Quantum bond vibrations in a C₂₀H₁₄ skeleton with two five-membered rings and two six-membered rings

In a Su–Schrieffer–Heeger model without Coulomb terms, 20 π electrons in all, each of spin ½, move on 20 carbon atoms, bonded along 1–2–3–4–5–1, 3–9–8–7–6–4, 8–10–11–12–13–14–15–10, 14–16–17–18–19–20–16. The one-electron matrix h has −t on each of the 23 bonds, and each t is the coordinate of its own untruncated oscillator, with the potential (t − 1)²/κ and the quantum ω. In units of an unstrained bond's hopping, κ = 0.6 and ω = 0.1. Enclose the ground energy E, counted from the free oscillators' zero-point energy.

Bounds are rounded outwards (lower ones down, upper ones up), and both terms of a bond's energy are rounded so as to lower it. The tables' gaps come from the printed numbers.

At t = 1, det(x + h) = (x − 1)(x + 1)(x² + x − 1)(x¹⁶ − x¹⁵ − 20x¹⁴ + 19x¹³ + 160x¹² − 145x¹¹ − 655x¹⁰ + 572x⁹ + 1454x⁸ − 1246x⁷ − 1695x⁶ + 1471x⁵ + 893x⁴ − 850x³ − 108x² + 186x − 32). The occupied Hückel levels are −2.417, −2.276, −1.994, −1.619, −1.253, −1.157, −1.000, −0.648, −0.618, −0.454, which before rounding give −26.876. A Lewis structure that doubles 1–5, 3–9, 4–6, 7–8, 10–15, 12–13, 14–16, 17–18, 19–20, at t = 1.6, gives E ≤ −9·2.6 = −23.4.

At any geometry the electrons' energy is at least −tr|X|, with X = h − μ, and tr|X| ≤ tr(A + XA⁻¹X)/2 for every matrix A > 0. That is quadratic in the t's, so H lies above a set of softened harmonic oscillators. For μ = 0 and a diagonal A, each atom adds −A/2. A bond gains −ct², with c the mean of 1/A on its two atoms, and its ground energy is −c/(1 − κc) + (ω/2)(√(1 − κc) − 1).
A = 2.1, as in McClelland's bound, gives E ≥ −20·1.05 − 23(0.6667 + 0.0078) = −36.5135. Better, take A = 2 on the 14 atoms with two bonds and 2.4 on the six atoms with three bonds:
eight bonds of type 2–2: c = 1/2, 1 − κc = 7/10, energy −0.7143 − 0.0082
twelve bonds of type 2–3: c = 11/24, 1 − κc = 29/40, energy −0.6322 − 0.0075
three bonds of type 3–3: c = 5/12, 1 − κc = 3/4, energy −0.5556 − 0.0067
So E ≥ −(14·2 + 6·2.4)/2 − 8·0.7225 − 12·0.6397 − 3·0.5623 = −36.3433.

From above, relaxing the bonds to t = 1 + κp, with p the bond order, moves the levels to −3.23, −3.05, −2.71, −2.20, −1.69, −1.57, −1.40, −0.95, −0.87, −0.64, at an elastic cost of 4.886. From the unrounded levels, that determinant gives E ≤ −31.736, and mixing in states with one phonon and one electron–hole pair gives E ≤ −31.812 (50 ms). The unrounded levels' HOMO–LUMO gap goes from 0.175 to 0.333. The tables give upper minus lower bound relative to the upper bound's gain over Hückel, here 4.936. The choice A = |X|, with μ at the Fermi level, makes the inequality exact at one geometry. At the relaxed one its diagonal is 1.84, 1.57, 2.09, 2.08, 1.55, 1.77, 1.78, 2.08, 1.73, 2.13, 1.77, 1.88, 1.77, 2.14, 1.73, 1.97, 1.67, 1.71, 1.71, 1.67. The first two rows are worked above, and the last bound is a separate certificate with a full matrix A.
A | E ≥ | gap
a number | −36.5135 | 95%
by number of bonds | −36.3433 | 92%
|X| with every t ≈ 1.35 | no bound: the oscillators are unstable | undefined
|X| at the relaxed geometry | no bound: the oscillators are unstable | undefined
optimized (60 ms) | −32.236 | 8.6%

The optimized A leaves frequencies of 0.24 to 0.85 times ω. Against the determinant it loses 0.500, 20% of that in the potential's minimum and 80% in zero-point energy, while the phonon admixture gains 0.076. Uncertified:
bonds | Hückel p | relaxed t | mean t in the lower bound
1–2 | 0.69 | 1.43 | 1.41
1–5 | 0.63 | 1.37 | 1.37
2–3 | 0.39 | 1.19 | 1.25
3–4 | 0.52 | 1.31 | 1.29
3–9 | 0.68 | 1.44 | 1.39
4–5 | 0.44 | 1.26 | 1.28
4–6 | 0.63 | 1.39 | 1.36
6–7 | 0.60 | 1.35 | 1.39
7–8 | 0.66 | 1.42 | 1.37
8–9 | 0.49 | 1.28 | 1.33
8–10 | 0.41 | 1.22 | 1.22
10–11 | 0.59 | 1.36 | 1.35
10–15 | 0.61 | 1.37 | 1.38
11–12 | 0.68 | 1.40 | 1.40
12–13 | 0.67 | 1.40 | 1.40
13–14 | 0.60 | 1.37 | 1.35
14–15 | 0.63 | 1.38 | 1.36
14–16 | 0.39 | 1.21 | 1.24
16–17, 16–20 | 0.59 | 1.36 | 1.32
17–18, 19–20 | 0.67 | 1.40 | 1.41
18–19 | 0.63 | 1.38 | 1.33

one change | range of relaxed t | E ≥, relaxed A | E ≥, optimized A | E ≤ | gap
ω = 0.03 | as above | unstable | −31.941 | −31.760 | 3.7%
ω = 0.3 | as above | unstable | −32.937 | −31.934 | 20%
ω = 0.5 | as above | unstable | −33.535 | −32.034 | 29%
ω = 1 | as above | unstable | −34.838 | −32.229 | 49%
κ = 0.1 | 1.04 to 1.07 | −27.796 | −27.787 | −27.699 | 11%
κ = 0.2 | 1.07 to 1.14 | −28.714 | −28.686 | −28.522 | 10%
κ = 0.3 | 1.11 to 1.21 | −29.640 | −29.577 | −29.344 | 9.4%
κ = 1.2 | 1.29 to 1.96 | unstable | −37.596 | −36.762 | 8.4%
κ = 1.5 | 1.28 to 2.29 | unstable | −40.306 | −39.251 | 8.5%